Stability against breakup of t π⁺ d̄ K⁻

Four point charges move in continuous three-dimensional space, with H = Σ pᵢ²/2mᵢ + Σᵢ<ⱼ qᵢqⱼ/rᵢⱼ and ħ = 1. Particles 1 to 4 are t, d̄, K⁻, π⁺, with charges +1, −1, −1, +1 and masses 26.58, 17.75, 4.672, 1.321 in muon masses, so that energies are in muonic hartree. Only Coulomb forces act, and nothing decays. E is the bottom of the spectrum, at zero total momentum. Labels such as 12 name groups of particles. Is there a bound state, and by how much?

All bounds are rounded outwards (lower ones down, upper ones up). Percentages come from the printed numbers and, except the first trial function's, are rounded down.

By the HVZ theorem the continuum starts at the lowest breakup into two fragments. A trial energy proves binding only against lower bounds on those. A fragment with no attraction counts as 0, and a pair with attraction −g/r and ν = 1/mᵢ + 1/mⱼ has −g²/(2ν). Triples are bounded below by a verified local energy (Barta) or by their pairs. Upper bounds come from Gaussians or from their own breakups. Rounded outwards:
12 (t d̄): g = 1, ν = 1/26.58 + 1/17.75, energy [−5.321397, −5.321396]
13 (t K⁻): g = 1, ν = 1/26.58 + 1/4.672, energy [−1.986782, −1.986781]
24 (d̄ π⁺): g = 1, ν = 1/17.75 + 1/1.321, energy [−0.614749, −0.614748]
34 (K⁻ π⁺): g = 1, ν = 1/4.672 + 1/1.321, energy [−0.514911, −0.514910]
123 (t d̄ K⁻): [−5.328080, −5.321396], not shown to be below its pair 12
124 (t d̄ π⁺): [−5.329120, −5.321396], not shown to be below its pair 12
134 (t K⁻ π⁺): [−1.989780, −1.986781], not shown to be below its pair 13
234 (d̄ K⁻ π⁺): [−0.629965, −0.627339], at least 2.0% below its pair 24

The breakups are:
fragments | their charges | energy
12 + 34 | 0, 0 | [−5.836308, −5.836306]
124 + 3 | +1, −1 | [−5.329120, −5.321396]
123 + 4 | −1, +1 | [−5.328080, −5.321396]
13 + 24 | 0, 0 | [−2.601531, −2.601529]
134 + 2 | +1, −1 | [−1.989780, −1.986781]
234 + 1 | −1, +1 | [−0.629965, −0.627339]
14 + 23 | +2, −2 | 0
The lowest is 12 + 34.

A first trial function is exp(−Σ aᵢⱼrᵢⱼ²), with a₁₂ = 32, a₁₃ = 0.030, a₂₄ = 0.0043, a₃₄ = 0.30 and the rest zero. Its kinetic energy is (3/2)Σaν ≈ (3/2)(32 × 0.09396 + 0.030 × 0.2517 + 0.0043 × 0.8133 + 0.30 × 0.9710) ≈ 4.96. Each ⟨1/r⟩ is √(8/(πΩ)), where Ω is the pair's resistance in a network of conductances aᵢⱼ: Ω₁₂ = 0.03125, Ω₁₃ = 29.21, Ω₁₄ = 31.67, Ω₂₃ = 29.23, Ω₂₄ = 31.70, Ω₃₄ = 3.292. The potential energy is −9.027 − 0.2953 + 0.2836 + 0.2952 − 0.2834 − 0.8795 ≈ −9.91. The total, about −4.95, is 15% short of −5.836308.

Sums of such Gaussians, with every aᵢⱼ locally optimized as a random search adds terms, under a growing cap on their widths, give in ball arithmetic the upper bounds U. Margins are relative, and rounded down.
Gaussians | U | margin below −5.836308 | seconds
1 | −4.9502 | −15.2% | 0.2
3 | −5.7234 | −1.94% | 0.6
8 | −5.8227 | −0.234% | 1.7
20 | −5.835220 | −0.0187% | 4.0
60 | −5.835694 | −0.0106% | 7.6
200 | −5.836228 | −0.00138% | 24

The best U stays 7.8×10⁻⁵ above the fragments' upper bound, with ⟨r₂₄⟩ = 54 in the last trial state. So no binding is found, though these bounds don't exclude it. A separate splitting of H into triples gives E ≥ −5.884, so the binding energy is at most 0.0477.